Casimir bounds for spins 3/2 on a 10-site fragment of the honeycomb lattice

All 10 sites have spin s = 3/2. H = Σ J Sᵢ·Sⱼ over 10 bonds:
J = 4 on 1–2, 1–4, 2–5, 4–6, 5–7, 6–7, 6–9, 8–9
J = 1 on 3–4, 7–10
Bound E₀, the lowest of its 1,048,576 energies, by splitting H into solvable pieces.

Bounds are rounded outwards (lower ones down, upper ones up). Gaps, the slack and its shares come from the printed numbers.

If H is a sum of pieces, E₀ is at least the sum of their lowest eigenvalues. S(A) sums the spins on the sites A, so S(A)² = Σ s(s+1) + 2Σ Sᵢ·Sⱼ. Two such spins of sizes a and b, coupled to c (written a ⊗ b → c), have S(A)·S(B) = [c(c+1) − a(a+1) − b(b+1)]/2. Images are under (1 5)(3 10)(4 7).

Minimizing each bond, E₀ ≥ −8×4×(3/2)×(3/2 + 1) − 2×(3/2)×(3/2 + 1) = −127.5. That would need S₄·S(1,3,6) = −3×3.75 = −11.25, below its minimum −8.25.

A star is a site with some of its neighbours. A linear program shares the couplings among stars:
  S₄·S(1,3,6) ≥ −(3/2)×(9/2 + 1) = −8.25; likewise S₇·S(5,6,10)
  4 S₂·S(1,5) ≥ −4×(3/2)×(3 + 1) = −24
  3 S₄·S(1,6) ≥ −3×(3/2)×(3 + 1) = −18; likewise S₇·S(5,6)
  4 S₉·S(6,8) ≥ −4×(3/2)×(3 + 1) = −24
Pairs in several pieces get their full J: 3 + 1 = 4 on 1–4, 4–6 (and pairs equivalent by symmetry). So E₀ ≥ −2×8.25 − 24 − 2×18 − 24 = −100.5.

Any state's mean energy bounds E₀ from above. A collinear state with 2, 4, 7, 9 down satisfies every bond and gives −8×9 − 2×2.25 = −76.5. In a coupled state Sᵢ acts as gᵢS(A) (projection theorem), with g = 1 at first. Joining A to B adds the energy K times the product S(A)·S(B), where K = Σ J gᵢgⱼ over the bonds between them:
  Align S(1,5,10) to 9/2: g = 1/3.
  Align S(4,7) to 3: g = 1/2.
  S(1,5,10) with S₂, 9/2 ⊗ 3/2 → 3: product (12 − 24.75 − 3.75)/2 = −8.25, K = 2×4×(1/3) = 8/3, energy −22; g scales by (24.75 − 8.25)/12 = 11/8 and −3/8.
  S(1,2,5,10) with S₆, 3 ⊗ 3/2 → 9/2: product (24.75 − 12 − 3.75)/2 = 4.5, K = 0, energy 0; g scales by (12 + 4.5)/24.75 = 2/3 and 1/3.
  S(1,2,5,6,10) with S(4,7), 9/2 ⊗ 3 → 3/2: product (3.75 − 24.75 − 12)/2 = −16.5, K = 2×4×(11/36)×(1/2) + 2×4×(1/3)×(1/2) + 1×(11/36)×(1/2) = 65/24, energy −44.6875; g scales by (24.75 − 16.5)/3.75 = 11/5 and −6/5.
  S(1,2,4,5,6,7,10) with S₈, 3/2 ⊗ 3/2 → 3: product (12 − 3.75 − 3.75)/2 = 2.25, K = 0, energy 0; g scales by 1/2 and 1/2.
  S(1,2,4…8,10) with S₉, 3 ⊗ 3/2 → 3/2: product (3.75 − 12 − 3.75)/2 = −6, K = 4×(11/30) + 4×(1/2) = 52/15, energy −20.8; g scales by (12 − 6)/3.75 = 8/5 and −3/5.
  S(1,2,4…10) with S₃, 3/2 ⊗ 3/2 → 3: product (12 − 3.75 − 3.75)/2 = 2.25, K = 1×(−12/25) = −0.48, energy −1.08.
So E₀ ≤ −22 − 44.6875 − 20.8 − 1.08 = −88.5675, with S = 3.

method | certified E₀ | relative gap to −93.932
10 bonds | ≥ −127.500 | 36%
+ 16 stars | ≥ −100.500 | 7.0%
+ mixtures of S(A)², S(B)², S(A)·S(B) (0.5 s) | ≥ −100.500 | 7.0%
SDP, ⟨O†O⟩ ≥ 0 for O linear in the spins (27 moments, <0.1 s) | ≥ −127.501 | 36%
SDP, O quadratic (576 moments, 0.3 s) | ≥ −94.533 | 0.64%
collinear | ≤ −76.500 | 19%
coupled | ≤ −88.567 | 5.7%
matrix-product state (80 multiplets kept, S = 3, 1 s) | ≤ −93.932 | 0

Uncertified ⟨Sᵢ·Sⱼ⟩, averaged over images, in the matrix-product state (coupled state in brackets): −2.87 (−2.75) on 1–2, −2.84 (−2.52) on 1–4, −2.15 (−1.80) on 3–4, −2.63 (−2.75) on 4–6, −2.49 (−2.20) on 6–9, −3.25 (−3.00) on 8–9. The last split's slack, −93.932 + 100.5 = 6.568, divides among its pieces by how far their means in that state (from unrounded correlations) exceed their minima:
piece | mean | minimum | share with images
3 S₄·S(1,6) | −16.4 | −18 | 49%
S₄·S(1,3,6) | −7.62 | −8.25 | 19%
4 S₂·S(1,5) | −22.95 | −24 | 16%
4 S₉·S(6,8) | −22.95 | −24 | 16%